Sharing out the kinetic energy in H₆⁵⁺ as a piece of the triangular lattice

Nuclei 1–6, each of charge 1, are fixed in the xy plane at (0,0), (1,1), (1,3), (2,2), (3,1) and (5,1), with x in units of 0.4 and y in units of 0.4√3. An electron in ℝ³, at distances r₁, …, r₆ from them, has H = −½Δ − 1/r₁ − … − 1/r₆ in atomic units. How well do fragments of fewer than 6 nuclei bound its ground energy E from below?

Bounds are rounded outwards (lower ones down, upper ones up). Gaps, and the percentages of them closed, come from the printed bounds.

The point group C₃h makes the sites within {1,3,6} and {2,4,5} equivalent. The distances are
site | to 1 | to 2 | to 3 | to 4 | to 5 | to 6
1 | 0 | 0.8 | 2.12 | 1.6 | 1.39 | 2.12
2 | 0.8 | 0 | 1.39 | 0.8 | 0.8 | 1.6

If H is an average of Hamiltonians with charges on fewer sites, E is at least the average of their ground energies, since H's ground state is a trial state for each of these fragments. If each fragment's weight is shared among its images under C₃h, it's enough to match the total charges 3 on {1,3,6} and 3 on {2,4,5}. Single atoms do best with charge 6 each and the weights 1/2 and 1/2, which gives E ≥ −18. For more sites, a search with linear programs picks weights, and charges in steps of 0.5. Beyond pairs it skips some sets of sites, favouring the most spread out. Pairs are certified in spheroidal coordinates, larger fragments by Birman–Schwinger.

With nearest-neighbour pairs:
−½Δ − 3/r₁ − 3/r₂ (sites 0.8 apart) ≥ −9.119, weight 1
Its images average to H, so E ≥ −9.119.

With all pairs:
−½Δ − 3/r₁ − 3/r₄ (sites 1.6 apart) ≥ −6.627, weight 1
Its images average to H, so E ≥ −6.627.

With triples:
−½Δ − 2/r₁ − 2/r₃ − 2/r₅ (sites 2.12, 1.39, 1.6 apart) ≥ −5.024, weight 3/7
−½Δ − 2/r₁ − 2/r₄ − 1.5/r₅ (sites 1.6, 1.39, 0.8 apart) ≥ −5.435, weight 2/7
−½Δ − 2.5/r₁ − 2/r₄ − 2/r₅ ≥ −6.751, weight 2/7
The charges add up: (3/7)(4) + (2/7)(2) + (2/7)(2.5) = 3 on {1,3,6}; (3/7)(2) + (2/7)(3.5) + (2/7)(4) = 3 on {2,4,5}. So E ≥ −(3/7)(5.024) − (2/7)(5.435) − (2/7)(6.751) ≥ −5.635.

With quadruples:
−½Δ − 1/r₁ − 1.5/r₂ − 1.5/r₄ − 2/r₆ (sites 0.8, 1.6, 2.12, 0.8, 1.6, 1.39 apart) ≥ −5.443, weight 1
Its images average to H, so E ≥ −5.443.

All 6 nuclei together, with 14 Sturmian shells each, give −5.2840 ≤ E ≤ −5.2815 in 2.7 s. Gaps are measured from −5.2815.
fragments | site sets tried | lower | gap/(−E) | previous gap closed | added time
atoms | 2 | −18 | 241% | – | –
nearest-neighbour pairs | 2 | −9.119 | 73% | 70% | 80 ms
all pairs | 5 | −6.627 | 25% | 65% | 0.2 s
triples | 7 | −5.635 | 6.7% | 74% | 11 s
quadruples | 4 | −5.443 | 3.1% | 54% | 12 s

By weight, the chosen pairs are 1.60 apart, against 1.34 over all 15 pairs. Searching again without one pair and its equivalents takes −6.627 to −7.043 for {1,4}. The pair bound lets each fragment choose its own state, with these uncertified moments:
state | ⟨−½Δ⟩ | ⟨1/r⟩ at 1,3,6 | ⟨1/r⟩ at 2,4,5
{1,4}, charges 3, 3 | 3.95 | 1.76 | 1.76
all 6 | 1.7 | 0.842 | 1.50
On average they pay 3.95 of kinetic energy for 10.6 of attraction, where the real state pays 1.7 for 7.0.

The nuclei repel by at least 12.95, so the −9.119 from nearest-neighbour pairs, unlike the atoms' bound, puts this geometry above −0.5, the energy of hydrogen and 5 distant bare nuclei.